Densest packings on the layered tetragonal lattice that avoid given separations

The infinite layered tetragonal lattice consists of the integer points (x, y, z), with metric R² = 2x² + 2y² + 3z². Each site has an occupation n = 0 or 1. Pairs fall into symmetry classes, and no two particles may form a pair of an excluded class.

class | R² | example | pairs per site
1 | 2 | (0,0,0) to (1,0,0) | 2
2 | 3 | (0,0,0) to (0,0,1) | 1
3 | 4 | (0,0,0) to (1,1,0) | 2
4 | 5 | (0,0,0) to (1,0,1) | 4
5 | 7 | (0,0,0) to (1,1,1) | 4
6 | 8 | (0,0,0) to (2,0,0) | 2
7 | 10 | (0,0,0) to (2,1,0) | 4
8 | 11 | (0,0,0) to (2,0,1) | 4

Bound the greatest density θ of this hard-core gas, over all configurations, when the excluded classes are {1, 2, 3, 4, 5}, {1, 2, 3, 4, 5, 6}, {1, 2, 3, 4, 5, 6, 7} or {1, 2, 3, 4, 5, 6, 7, 8}.

An inequality that holds in every state of a small cluster can be averaged over all the cluster's symmetry images. That makes it a linear constraint on θ = ⟨n⟩ in any configuration, periodic or not. Below, a, b, c, … are the values on a cluster's sites, in order, and brackets give the classes of their pairs.

Excluding {1, 2, 3, 4, 5}.
On the pair a (0,0,0), b (1,0,0) [excluded], ⟨(1−a)(1−b)⟩ = 1 − 2θ ≥ 0. Hence θ ≤ 1/2.
On the right triangle a (0,0,0), b (1,0,0), c (0,1,0) [all pairs excluded], only one particle fits, so 1 − 3θ ≥ 0. Hence θ ≤ 1/3.
On a (0,0,0), b (1,0,0), c (0,1,0), d (1,1,0), e (0,0,1), f (1,0,1), g (0,1,1), k (1,1,1) [all pairs excluded], only one particle fits, so 1 − 8θ ≥ 0. Hence θ ≤ 1/8.
With particles only at (0,0,0), with periods (2,0,0), (0,2,0), (1,1,2) (8-site cell, space group I4/mmm), θ = 1/8 is attained.

Excluding {1, 2, 3, 4, 5, 6}. The bound θ ≤ 1/8 still holds.
With particles only at (0,0,0), with periods (2,0,1), (0,2,1), (0,2,−1) (8-site cell, space group I4/mmm), θ = 1/8 is attained.

Excluding {1, 2, 3, 4, 5, 6, 7}. The bound θ ≤ 1/8 still holds.
With the same packing, θ = 1/8 is attained.

Excluding {1, 2, 3, 4, 5, 6, 7, 8}.
On a (0,−1,0), b (−1,0,0), c (0,0,0), d (1,0,0), e (0,1,0), f (0,−1,1), g (−1,0,1), k (0,0,1), l (1,0,1), m (0,1,1) [all pairs excluded], only one particle fits, so 1 − 10θ ≥ 0. Hence θ ≤ 1/10.
With particles only where 3x + y + 5z ≡ 0 mod 10 (10-site cell, space group I4/m), θ = 1/10 is attained.

excluded classes | sites in the largest cluster that the bound uses | upper bound | packing's density | gap relative to that density
{1, 2, 3, 4, 5} | 8 | 1/8 | 1/8 | 0
{1, 2, 3, 4, 5, 6} | 8 | 1/8 | 1/8 | 0
{1, 2, 3, 4, 5, 6, 7} | 8 | 1/8 | 1/8 | 0
{1, 2, 3, 4, 5, 6, 7, 8} | 10 | 1/10 | 1/10 | 0